Two coupled potential curves

(a) A particle on the line with two internal states has H = −d²/dx² + [[V₁, C], [C, V₂]] (ħ²/2m = 1), with V₁ = 4x², V₂ = 9x² − x + 2 and C = 3x. Enclose its lowest energy E₀.
(b) As in (a), with V₂ = 9x² − 4x + 2.
(c) As in (a), with V₂ = 9x² − 6x + 2.

Bounds are rounded outwards (lower ones down, upper ones up). Gaps and percentages come from the rounded numbers as printed.

(a) Each channel obeys −d²/dx² ≥ W′ − W² with a W of its own. So with Uᵢ = Vᵢ + Wᵢ′ − Wᵢ², H ≥ E if U₁ > E and (U₁ − E)(U₂ − E) ≥ C² everywhere.

Take W₁ = W₂ = 3x/2, and E = 6/5. Then
  U₁ − E = 7x²/4 + 3/10
  U₂ − E = 27x²/4 − x + 23/10
  (U₁ − E)(U₂ − E) − C² = 189x⁴/16 − 7x³/4 − 59x²/20 − 3x/10 + 69/100 = (189/16)(x² − 2x/27 − 1/5)² + (169/348)(x − 87/130)² + 38353x²/31320
so E₀ ≥ 6/5 = 1.2.

Upper bound. Put exp(−a(x − bᵢ)²/2) in channel i, with overlap exp(−a(b₁ − b₂)²/4). For a = 2, b₁ = 0 and b₂ = 1, the channels' energies are 1 + 1 = 2 and 1 + 9/4 + 10 = 53/4, and their coupling is 3e^(−1/2)/2. So E₀ ≤ 61/8 − √((45/8)² + 9/(4e)) < 1.93.

So 1.20 ≤ E₀ ≤ 1.93, a gap of 41% of the height above the lower adiabatic curve's minimum (1.76). Numerically (uncertified) E₀ ≈ 1.752. On the same scale the lower bound misses it by 31%, and the upper by 10%.

(b) Take W₁ = W₂ = 3x/2 − 1/4, and E = 1. Then
  U₁ − E = 7x²/4 + 3x/4 + 7/16 = (7/4)(x + 3/14)² + 5/14
  U₂ − E = 27x²/4 − 13x/4 + 39/16
  (U₁ − E)(U₂ − E) − C² = 189x⁴/16 − 5x³/8 − 135x²/32 + 13x/32 + 273/256 = (189/16)(x² − 5x/189 − 1/4)² + (1/21)(x + 21/8)² + 2467x²/1512
so E₀ ≥ 1.

Take W₁ = 3x/2 and W₂ = 2x − 1, and E = 9/8. Then
  U₁ − E = 7x²/4 + 3/8
  U₂ − E = 5x² + 15/8
  (U₁ − E)(U₂ − E) − C² = 35x⁴/4 − 123x²/32 + 45/64 = (35/4)(x² − 1/4)² + 17x²/32 + 5/32
so E₀ ≥ 9/8 > 1.12.

For a = 2, b₁ = 0 and b₂ = 1, the channels' energies are 1 + 1 = 2 and 1 + 9/4 + 7 = 41/4, and their coupling is 3e^(−1/2)/2. So E₀ ≤ 49/8 − √((33/8)² + 9/(4e)) < 1.91.

So 1.12 ≤ E₀ ≤ 1.91, a gap of 43% of the height above the lower adiabatic curve's minimum (1.82). Numerically (uncertified) E₀ ≈ 1.706. On the same scale the lower bounds 1.00 and 1.12 miss it by 39% and 32%, and the upper by 11%.

(c) Take W₁ = W₂ = 5x/3 − 1/3, and E = 2/3. Then
  U₁ − E = 11x²/9 + 10x/9 + 8/9 = (11/9)(x + 5/11)² + 7/11
  U₂ − E = 56x²/9 − 44x/9 + 26/9
  (U₁ − E)(U₂ − E) − C² = 616x⁴/81 + 76x³/81 − 145x²/27 − 92x/81 + 208/81 = (616/81)(x² + 19x/308 − 1/2)² + (1/6)(x − 2)² + 157x²/77
so E₀ ≥ 2/3 > 0.66.

Take W₁ = x and W₂ = 3x − 1, and E = 5/6. Then
  U₁ − E = 3x² + 1/6
  U₂ − E = 19/6
  (U₁ − E)(U₂ − E) − C² = x²/2 + 19/36
so E₀ ≥ 5/6 > 0.83.

For a = 2, b₁ = 0 and b₂ = 1/2, the channels' energies are 1 + 1 = 2 and 1 + 9/4 + 5/4 = 9/2, and their coupling is 3e^(−1/8)/4. So E₀ ≤ 13/4 − √((5/4)² + 9e^(−1/4)/16) < 1.84.

So 0.83 ≤ E₀ ≤ 1.84, a gap of 50% of the height above the lower adiabatic curve's minimum (2.01). Numerically (uncertified) E₀ ≈ 1.617. On the same scale the lower bounds 0.66 and 0.83 miss it by 48% and 39%, and the upper by 11%.